Weighted clusters for the spin-1/2 XXZ model on the stacked J₁–J₂ square lattice, J = (1, 1, 1), Δ = 1.5

Spins 1/2 sit on the infinite stacked J₁–J₂ square lattice (identical layers directly above each other). Its 3D cell has one site (A), and A(1,0,0) is A shifted by (1,0,0) cells. Each cell's five bonds form three symmetry classes:
class 1, J₁ = 1: A–A(1,0,0), A–A(0,1,0) (in a layer, making sheets)
class 2, J₂ = 1: A–A(1,1,0), A–A(1,−1,0) (in a layer, making sheets)
class 3, J₃ = 1: A–A(0,0,1) (between layers, making chains)
H = Σ J (SˣᵢSˣⱼ + SʸᵢSʸⱼ + Δ SᶻᵢSᶻⱼ) counts each bond once, with Δ = 1.5 and ħ = 1. Bound the ground-state energy per site, e.

Bounds are rounded outwards (lower ones down, upper ones up). Unless stated otherwise, gaps and percentages come from the printed numbers.

Let t₁, t₂, t₃ be the means of ⟨SˣSˣ + SʸSʸ⟩ over each class and z₁, z₂, z₃ those of ⟨SᶻSᶻ⟩ over each class. Then e = 2t₁ + 2t₂ + t₃ + 3z₁ + 3z₂ + 1.5 z₃. One bond splits by its total Sᶻ, with levels −0.875, 0.125, 0.375. Term by term, e ≥ −5 × 0.875 = −4.3750.

Any state bounds e from above. These repeat a unit along the given cell vectors, perhaps with commuting or disjoint gates on top, so that interval arithmetic can evaluate them on the infinite lattice.
optimized unit | repeated by | e ≤
two unentangled spins | (1,0,0) (0,1,1) (0,1,−1) | −1.125 + 10⁻⁶
two spins with 10 commuting gates exp(−iθSᶻSᶻ), one a bond, in local axes | (1,0,0) (0,1,1) (0,1,−1) | −1.2374
one 16-site cluster | (2,2,0) (2,−2,0) (0,0,2) | −1.1865
one 16-site cluster joined by four 4-site gates | (2,2,0) (2,−2,0) (0,0,2) | −1.2159

For Anderson's cluster bound, spread one cell's total couplings, 2 for t₁, 2 for t₂, 1 for t₃, 3 for z₁, 3 for z₂ and 1.5 for z₃, over the matching terms in a cluster, to make an operator W. Averaged over its symmetry copies, ⟨W⟩ = e in the ground state, so e ≥ λ for its lowest eigenvalue λ. The weights can be tuned, and other terms added with weights that cancel over equivalent places, since neither changes that average. These are five of 38 clusters tried with tuned weights, each the best trade-off of bound and simplicity in its size range, except IV, picked as a weaker contrast:
I, a class-3 bond with five of its 18 neighbours: A, A(0,0,1), A(−1,0,0), A(0,1,0), A(0,−1,0), A(−1,1,0), A(−1,−1,0)
II, a triangle with six of its 18 neighbours: A, A(1,0,0), A(0,−1,0), A(1,−1,0), A(−1,1,0), A(−1,0,0), A(0,1,0), A(0,0,1), A(0,0,−1)
III, A with its ten neighbours: A, A(0,0,1), A(0,0,−1), A(1,0,0), A(−1,0,0), A(0,1,0), A(0,−1,0), A(1,1,0), A(1,−1,0), A(−1,1,0), A(−1,−1,0)
IV, a class-3 bond with ten of its 18 neighbours: A, A(0,0,1), A(0,0,−1), A(0,0,2), A(1,0,0), A(−1,0,0), A(0,1,0), A(0,−1,0), A(1,0,1), A(−1,0,1), A(0,1,1), A(0,−1,1)
V, A with its ten neighbours and three further sites: A, A(−1,0,0), A(1,0,0), A(0,1,0), A(0,−1,0), A(−1,1,0), A(−1,−1,0), A(1,1,0), A(1,−1,0), A(−2,0,0), A(0,0,1), A(0,0,−1), A(0,2,0), A(0,−2,0)

The table has certified lower bounds on e, with the number of free weights in brackets. The gap is from a row's best bound to the best trial state's energy, relative to that energy's magnitude, 1.2374.
cluster | sites | bonds by class | equal weights | tuned weights | added pair terms | added four-site terms | gap | seconds
I | 7 | 7+4+1 | −1.7118 | −1.5452 (8) | −1.5448 (12) | −1.5288 (63) | 24% | 0.2
II | 9 | 8+6+2 | −1.5930 | −1.4676 (6) | none free | −1.4664 (31) | 19% | 1
III | 11 | 12+8+2 | −1.4940 | −1.3370 (4) | −1.3327 (6) | −1.3216 (38) | 6.8% | 2
IV | 12 | 8+8+7 | −1.5739 | −1.5431 (4) | −1.5342 (6) | −1.5275 (35) | 23% | 3
V | 14 | 15+14+2 | −1.5548 | −1.3230 (28) | −1.3008 (68) | not run | 5.1% | 50
On V, tuned weights close 73% of the gap from −1.5548 and added pair terms 7.0%. The 11 sites of III beat the 12 of IV by 0.2059.

Number the sites of III from 1 to 11. Each row's terms share its weight evenly.
for | terms | equal weight | mean in a ground state of that W | tuned weight
t₁ | 1–4, 1–5, 1–6, 1–7 | 2/3 | −0.001 | 1.43
t₁ | 4–8, 4–9, 5–10, 5–11, 6–8, 6–10, 7–9, 7–11 | 4/3 | −0.022 | 0.57
t₂ | 1–8, 1–9, 1–10, 1–11 | 1 | −0.077 | 1.88
t₂ | 4–6, 4–7, 5–6, 5–7 | 1 | −0.299 | 0.12
t₃ | 1–2, 1–3 | 1 | −0.178 | 1
z₁ | 1–4, 1–5, 1–6, 1–7 | 1 | −0.002 | 1.61
z₁ | 4–8, 4–9, 5–10, 5–11, 6–8, 6–10, 7–9, 7–11 | 2 | 0.0004 | 1.39
z₂ | 1–8, 1–9, 1–10, 1–11 | 1.5 | −0.203 | 2.9
z₂ | 4–6, 4–7, 5–6, 5–7 | 1.5 | −0.184 | 0.1
z₃ | 1–2, 1–3 | 1.5 | −0.219 | 1.5
Equal weights let t₂ be −0.299 on 4–6 but −0.077 on the equivalent 1–8. Tuning gives these two terms the weights 0.030 and 0.47, and both means become −0.102 in a mixture of the tuned W's lowest states. For total Sᶻ = 1/2, 3/2, 5/2, 7/2, 9/2, W's lowest levels are −1.3141, −1.3368, −1.3373, −1.3292, −1.3007, and no other sector goes below the least of them. With these rounded weights, interval Cholesky factorization proves W ≥ −1.3373, so e ≥ −1.3373. The table's −1.3370 comes from a separate certificate, with the weights tuned to seven decimals.

That optimum still tells apart operators that the lattice makes equivalent. Added terms equalize the sets (a) and (b) in turn.
set | added terms | mean just before its turn | weight
(a) | Sᶻ₄Sᶻ₅, Sᶻ₆Sᶻ₇ | 0.186 | −0.52
(a) | Sᶻ₈Sᶻ₉, Sᶻ₈Sᶻ₁₀, Sᶻ₉Sᶻ₁₁, Sᶻ₁₀Sᶻ₁₁ | 0.230 | 0.52
(b) | SˣSˣ + SʸSʸ on 4–5, 6–7 | 0.011 | −0.25
(b) | SˣSˣ + SʸSʸ on 8–9, 8–10, 9–11, 10–11 | 0.016 | 0.25
The ten earlier weights are now 1.47, 0.53, 1.82, 0.18, 1, 1.61, 1.39, 2.97, 0.03, 1.5. With this rounding, W ≥ −1.3327, so e ≥ −1.3327, a gain of 0.0046. With unrounded weights, the two steps bring 84% and 16% of the gain.

The best lower bound is the table's entry for V with added pair terms, whose certificate isn't printed. So −1.3008 ≤ e ≤ −1.2374, which is 0.1124 to 0.1758 below the unentangled state's −1.125. Diagonalizing 16 sites with periods (2,−1,−1) (1,2,1) (0,2,−2) gives an uncertified −0.8065, which the upper bound rules out for the infinite lattice.
uncertified mean | optimum of cluster V | best trial state | difference × coefficient in e
t₁ | −0.0310 | −0.0180 | 0.0260
t₂ | −0.0998 | −0.0539 | 0.0918
t₃ | −0.1109 | −0.0599 | 0.0510
z₁ | −0.0060 | −0.0010 | 0.0150
z₂ | −0.1969 | −0.2288 | −0.0957
z₃ | −0.2129 | −0.2295 | −0.0249
The last column adds up to 0.0632, which differs from cluster V's gap of 0.0634 owing to rounding.

Retuning cluster III, without added terms, at other values of Δ gives these bounds, beside some of its uncertified means:
Δ | e ≥ | z₁ | z₂ | z₃
0 | −0.8806 | −0.003 | −0.04 | −0.04
0.5 | −0.9518 | −0.01 | −0.04 | −0.05
1 | −1.0443 | −0.02 | −0.10 | −0.11
2 | −1.6664 | −0.002 | −0.22 | −0.23
2.5 | −2.0118 | −0.001 | −0.23 | −0.23
3.5 | −2.7259 | −0.001 | −0.24 | −0.24
Used as a trial state at another Δ, the original ground state has energy e + (2z₁ + 2z₂ + z₃)(Δ − 1.5), which can't be below that row's bound. Since e ≤ −1.2374, Δ = 3.5 gives 2z₁ + 2z₂ + z₃ ≥ (−2.7259 + 1.2374)/2 ≥ −0.745 and Δ = 1 gives 2z₁ + 2z₂ + z₃ ≤ (−1.0443 + 1.2374)/(−0.5) ≤ −0.386.